Lower bounds from smaller clusters, for an exciton on a neutral donor with hole mass 1 and electron masses 10 and 1 in a plane

Four point charges move in a continuous plane, with H = Σ pᵢ²/2mᵢ + Σᵢ<ⱼ qᵢqⱼ/rᵢⱼ and ħ = 1. Particles 1 to 4 have charges +1, −1, +1, −1 and masses ∞, 10, 1, 1. E is the bottom of the spectrum. Labels such as 12 name groups of particles. Bound E by splitting H.

Bounds are rounded outwards (lower ones down, upper ones up). Gaps, and percentages of them, come from the printed numbers.

If H is split into pieces, E is at least the sum of their ground energies. An attraction −g/r with kinetic energy νk²/2, where the momentum k is conjugate to the separation, has the ground energy −2g²/ν. An isolated pair has ν = 1/mᵢ + 1/mⱼ:
attracting pairs | g | ν | energy alone
12 | 1 | 0.1 | −20
14 | 1 | 1 | −2
23 | 1 | 1.1 | −20/11
34 | 1 | 2 | −1

Drop the repulsions (13, 24) and divide each particle's kinetic energy equally among its attractions. Rounded down, the pairs get ν₁₂ = 0.05; ν₁₄ = 0.5; ν₂₃ = 0.55; ν₃₄ = 1, so E ≥ −2[1/0.05 + 1/0.5 + 1/0.55 + 1/1] ≥ −49.637. Better, particle 2 gives all to 12; 3 gives 0.67 to 23 and 0.33 to 34; 4 gives 0.67 to 14 and 0.33 to 34. Then ν₁₂ = 0.1; ν₁₄ = ν₂₃ = 0.67; ν₃₄ = 0.66, and E ≥ −2[1/0.1 + 2 × 1/0.67 + 1/0.66] ≥ −29.001.

Any combination Σcₙpₙ with cⱼ − cᵢ = 1 (and c₁ = 0) is conjugate to the separation of i and j. A semidefinite program picks
k₁₂ = p₂ + 0.111p₃ + 0.021p₄, ν₁₂ = 0.0996
k₁₄ = 0.165p₃ + p₄, ν₁₄ = 0.742
k₂₃ = −0.016p₂ + 0.984p₃ + 0.16p₄, ν₂₃ = 0.754
k₃₄ = −0.001p₂ − 0.505p₃ + 0.495p₄, ν₃₄ = 0.964
To three decimals, Σνk² is 0.1p₂² + 0.997p₃² + 0.998p₄² − 0.001p₂·p₃ − 0.001p₂·p₄ + 0.001p₃·p₄, and twice the kinetic energy is 0.1p₂² + p₃² + p₄². Unrounded, the latter minus the former is positive semidefinite. So E ≥ −2[1/0.0996 + 1/0.742 + 1/0.754 + 1/0.964] ≥ −27.503.

A triple can also keep part of a repulsion. Each takes a positive part of the kinetic form, which fixes its three ν (rounded here, with their shares of the isolated values; the rest of each is spent in triples that lack that pair). Its energy is at least inf (hφ)/φ for its Hamiltonian h and any φ > 0 (Barta). Here log φ is a polynomial of 255 terms in compactified distances, and Bernstein expansions verify the infimum. With optimized shares:
124: potential −0.53/r₁₂ − 0.94/r₁₄ + 0.94/r₂₄, with ν₁₂ = 0.05300 (53%), ν₁₄ = 0.22079 (22%), ν₂₄ = 0.17889 (16%). Its pair 12 alone would have −10.60, and the triple is above −10.6363.
123: potential −0.47/r₁₂ − 0.94/r₂₃ + 0.94/r₁₃, with ν₁₂ = 0.04700 (47%), ν₂₃ = 0.30520 (28%), ν₁₃ = 0.16333 (16%). Its pair 12 alone would have −9.400, and the triple is above −9.4281.
234: potential −0.06/r₂₃ − 0.54/r₃₄ + 0.06/r₂₄, with ν₂₃ = 0.3787 (34%), ν₃₄ = 1.0800 (54%), ν₂₄ = 0.2515 (23%). Its pair 34 alone would have −0.5400, and the triple is above −0.5431.
134: potential −0.06/r₁₄ − 0.46/r₃₄ + 0.06/r₁₃, with ν₁₄ = 0.3643 (36%), ν₃₄ = 0.9200 (46%), ν₁₃ = 0.2371 (24%). Its pair 34 alone would have −0.4600, and the triple is above −0.4619.
So E ≥ −10.6363 − 9.4281 − 0.5431 − 0.4619 ≥ −21.070.

From above, the separately calculated fragments 12 + 34 give E ≤ −21.000, which 200 correlated Gaussians don't improve. Relative to that energy:
pieces | E ≥ | gap | seconds
pairs, equal shares | −49.637 | 136% | –
pairs, tuned shares | −29.001 | 38% | –
pairs, mixed momenta | −27.503 | 31% | 0.03
triples | −21.070 | 0.33% | 120
Thus −21.070 ≤ E ≤ −21.000, from the row for triples. Triples close 99% of the gap that pairs leave.

The rest is uncertified. The triples' own trial energies add up to −21.000, so all of their gap could come from bounding them, and not from the splitting. With the repulsions dropped, the best triples would give about −27.1. The last column is the loss, relative to |E|, of the best splitting without that triple and its copies.
triple | loss without it
124 | 7.5%
123 | 7.5%
234 | under 0.5%
134 | under 0.5%